3-state Potts model on the checkerboard lattice, with J₁, J₂, J₂′, J₃ and J₅

The infinite checkerboard lattice consists of the integer points (x, y) with x + y odd, with metric R² = x² + y². Only symmetries that also keep the grid of points with x and y both even count. Each site has one of 3 colours s, and H = Σ J δ(sᵢ, sⱼ), counting each pair once, with couplings labelled by symmetry class.

class | R² | example | pairs per site
1 | 2 | (1,0) to (0,1) | 2
2 | 4 | (−1,0) to (1,0) | 1
2′ | 4 | (0,1) to (2,1) | 1
3 | 8 | (−1,0) to (1,2) | 2
5 | 16 | (−3,0) to (1,0) | 1

Bound the ground-state energy per site, E₀, for (J₁, J₂, J₂′, J₃, J₅) = (20, 9, 5, −2, 3), (12, 5, −8, 9, 12) and (3, 1, 1, 1, 1).

With spatial averages P = ⟨δ(sᵢ, sⱼ)⟩, the energy per site is E = 2J₁P₁ + J₂P₂ + J₂′P₂′ + 2J₃P₃ + J₅P₅. An inequality that holds in every state of a small cluster can be averaged over all the cluster's symmetry images. That makes it a linear constraint on these moments in any configuration, periodic or not. Below, a, b, c, … are the values on a cluster's sites, in order, and brackets give the classes of their pairs. Each step adds a constraint that the last optimum violates, and minimizes E again. The steps were picked from a wider search, with the final certificate known.

For (20, 9, 5, −2, 3), E = 40P₁ + 9P₂ + 5P₂′ − 4P₃ + 3P₅. Term by term, E ≥ −4 at the moments (P₁, P₂, P₂′, P₃, P₅) = (0, 0, 0, 1, 0).
On the right triangle a (−1,0), b (3,0), c (1,2) [ac, bc in class 3; ab in 5], weights 1, 1, −1 give ⟨Σ N²⟩ = 3 − 4P₃ + 2P₅ ≥ 1, or L₁ = 1 − 2P₃ + P₅ ≥ 0. Here N is the total weight of the sites of one colour, and 3 integers with a given sum have the least Σ N² when as equal as possible. It was −1 at the last optimum; now linear programming gives E ≥ −2 at (0, 0, 0, 1/2, 0).
On the square a (0,−1), b (−1,0), c (1,0), d (0,1) [ab, ac, bd, cd in 1; ad, bc in 2], unit weights give ⟨Σ N²⟩ = 4 + 8P₁ + 4P₂ ≥ 4+1+1, or L₂ = −1 + 4P₁ + 2P₂ ≥ 0. It was −1; now E ≥ 5/2 at (0, 1/2, 0, 1/2, 0).
On the square a (1,0), b (0,1), c (2,1), d (1,2) [ab, ac, bd, cd in 1; ad, bc in 2′], unit weights give ⟨Σ N²⟩ = 4 + 8P₁ + 4P₂′ ≥ 4+1+1, or L₃ = −1 + 4P₁ + 2P₂′ ≥ 0. It was −1; now E ≥ 5 at (0, 1/2, 1/2, 1/2, 0).
The certificate is E − 5 = 2L₁ + (9/2)L₂ + (5/2)L₃ + 12P₁ + P₅, in which no term is negative. From above, a search of periodic cells suggests colour 1 where 5x + y ≡ 1, 3 mod 12; colour 2 for 9, 11; otherwise colour 3 (12-site cell). Per cell 0 of 24, 6 of 12, 6 of 12, 12 of 24 and 0 of 12 pairs are alike, which matches the optimum, so E₀ = 5.
Relative to the ordering energy (a uniformly random configuration’s energy minus this one’s), 53/3 − 5 = 38/3, the gap went 71%, 55%, 20%, 0, and dropping one constraint reopens it to 16% (L₁), 36% (L₂) or 20% (L₃). For general couplings the multipliers are −J₃ on L₁, J₂/2 on L₂, J₂′/2 on L₃, 2J₁ − 2J₂ − 2J₂′ on P₁ and J₃ + J₅ on P₅. Varying J₃ alone, the proof holds for −3 ≤ J₃ ≤ 0. Below −3 the structure is beaten by colour 1 at (1,0); colour 2 at (1,2); otherwise colour 3, with periods (2,2), (2,−2) (4-site √2×√2 cell), with moments (0, 1/2, 1/2, 1, 1).

For (12, 5, −8, 9, 12), E = 24P₁ + 5P₂ − 8P₂′ + 18P₃ + 12P₅. With L₁ to L₃, E ≥ −11/2 at (0, 1/2, 1, 0, 0).
On a (−1,0), b (1,0), c (3,0), d (1,2) [ab, bc in 2; bd in 2′; ad, cd in 3; ac in 5], weights 1, −1, 1, 1 give ⟨Σ N²⟩ = 4 − 4P₂ − 2P₂′ + 4P₃ + 2P₅ ≥ 1+1, or L₄ = 1 − 2P₂ − P₂′ + 2P₃ + P₅ ≥ 0. It was −1; now E ≥ −2 at (1/4, 0, 1, 0, 0).
On a (0,−1), b (−1,0), c (1,0), d (3,0), e (1,2) [ab, ac in 1; bc, cd in 2; ce in 2′; be, de in 3; ad, ae in a further class 4, with R² = 10; bd in 5], weights 1, 1, 2, 1, −1 give ⟨Σ N²⟩ = 8 + 6P₁ + 8P₂ − 4P₂′ − 4P₃ + 2P₅ ≥ 4+1+1, or L₅ = 1 + 3P₁ + 4P₂ − 2P₂′ − 2P₃ + P₅ ≥ 0. It was −1/4; now E ≥ −43/26 at (3/13, 1/26, 12/13, 0, 0).
On a (−1,0), b (3,0), c (0,1), d (2,1), e (1,2), with [ab] for δ(a, b), add these lines, whose means follow the arrows:
  2([ac] + [bd]) + [ce] + [de] → 6P₁
  −2[cd] → −2P₂′
  2([ae] + [be]) → 4P₃
  2[ab] → 2P₅
Over 3⁵ states the least sum is 0, so L₆ = 3P₁ − P₂′ + 2P₃ + P₅ ≥ 0. It was −3/13; now E ≥ 0 at (1/4, 0, 3/4, 0, 0).
The certificate is E = 8L₆ + 5P₂ + 2P₃ + 4P₅. Take colour 1 at (1,0), (0,1), (2,1), (4,1), (1,2), (1,4); colour 2 at (3,0), (3,2), (0,3), (2,3), (4,3), (3,4); otherwise colour 3, with periods (6,0), (0,6) (18-site 3×3 cell). Per cell 12 of 36, 0 of 18, 18 of 18, 0 of 36 and 0 of 18 pairs are alike, and the moments are (1/3, 0, 1, 0, 0), so E₀ = 0.
Relative to the ordering energy, 17, the gap went 32%, 12%, 9.7%, 0, and dropping one constraint reopens it to 9.7% (L₆). The simpler choice of colour 1 where y ≡ 0 mod 3; colour 2 for 1; otherwise colour 3 (6-site cell) has moments (0, 1/2, 1/2, 0, 1/2), so the certificate's nonzero terms are P₂ = 1/2 and P₅ = 1/2, and it lies 5·(1/2) + 4·(1/2) = 9/2 above the lower bound.

For (3, 1, 1, 1, 1), E = 6P₁ + P₂ + P₂′ + 2P₃ + P₅. With L₁ to L₆, E ≥ 6/5 at (1/10, 3/10, 3/10, 0, 0).
On a (−1,0), b (1,0), c (0,1), d (1,2) [ac, bc, cd in 1; ab in 2; bd in 2′; ad in 3], unit weights give ⟨Σ N²⟩ = 4 + 6P₁ + 2P₂ + 2P₂′ + 2P₃ ≥ 4+1+1, or L₇ = −1 + 3P₁ + P₂ + P₂′ + P₃ ≥ 0. It was −1/10; now E ≥ 9/7 at (1/14, 5/14, 5/14, 1/14, 0).
On the centred square a (0,−1), b (2,−1), c (1,0), d (0,1), e (2,1) [ac, bc, cd, ce in 1; ad, be in 2; ab, de in 2′; ae, bd in 3], unit weights give ⟨Σ N²⟩ = 5 + 8P₁ + 4P₂ + 4P₂′ + 4P₃ ≥ 4+4+1, or L₈ = −1 + 2P₁ + P₂ + P₂′ + P₃ ≥ 0. It was −1/14; now E ≥ 4/3 at (1/18, 7/18, 7/18, 1/9, 0).
On a (−1,0), b (1,0), c (3,0), d (0,1), e (1,2), add:
  [ad] + [bd] + [de] → 3P₁
  −[ab] − 2[bc] → −3P₂
  −[be] → −P₂′
  2[ce] + [ae] → 3P₃
  2[ac] → 2P₅
Over 3⁵ states the least sum is −1, so L₉ = 1 + 3P₁ − 3P₂ − P₂′ + 3P₃ + 2P₅ ≥ 0. It was −1/18; now E ≥ 23/17 at (1/17, 13/34, 13/34, 2/17, 0).
On a (0,−1), b (−1,0), c (1,0), d (3,0), e (0,1), f (2,1), g (1,2), k (0,3), add:
  6[ce] + 4([ac] + [be]) + 3[ab] + 2([cf] + [df] + [eg] + [fg] + [gk]) → 27P₁
  2([ae] + [bc]) − 2([cd] + [ek]) → 0, in class 2
  3([dg] + [fk]) + 2([af] + [bg]) → 10P₃
  4([ak] + [bd]) → 8P₅
  [ag] + [bf] − ([ad] + [bk]) → 0, in class 4
Over 3⁸ states the least sum is 4, so L₁₀ = −4 + 27P₁ + 10P₃ + 8P₅ ≥ 0. It was −21/17; now E ≥ 3/2 at (0, 1/2, 1/2, 0, 1/2).
The certificate is E − 3/2 = (1/8)L₂ + (1/8)L₃ + (3/4)L₈ + (1/8)L₁₀ + (1/8)P₁. Take colour 1 where y ≡ 0 mod 3; colour 2 for 1; otherwise colour 3 (6-site cell). Per cell 0 of 12, 3 of 6, 3 of 6, 0 of 12 and 3 of 6 pairs are alike, which matches the optimum, so E₀ = 3/2.
Relative to the ordering energy, 11/3 − 3/2 = 13/6, the gap went 14%, 9.9%, 7.7%, 6.8%, 0, and dropping one constraint reopens it to 4.0% (L₂), 4.6% (L₃), 3.1% (L₈) or 6.8% (L₁₀). For general couplings the multipliers are (4J₂ − 8J₃ + 5J₅)/8 on L₂, (4J₂′ − 8J₃ + 5J₅)/8 on L₃, (8J₃ − 5J₅)/4 on L₈, J₅/8 on L₁₀ and (16J₁ − 16J₂ − 16J₂′ + 32J₃ − 47J₅)/8 on P₁. Varying J₂′ alone, the proof holds for 3/4 ≤ J₂′ ≤ 17/16.

The searches whose results were kept took 0.6 s.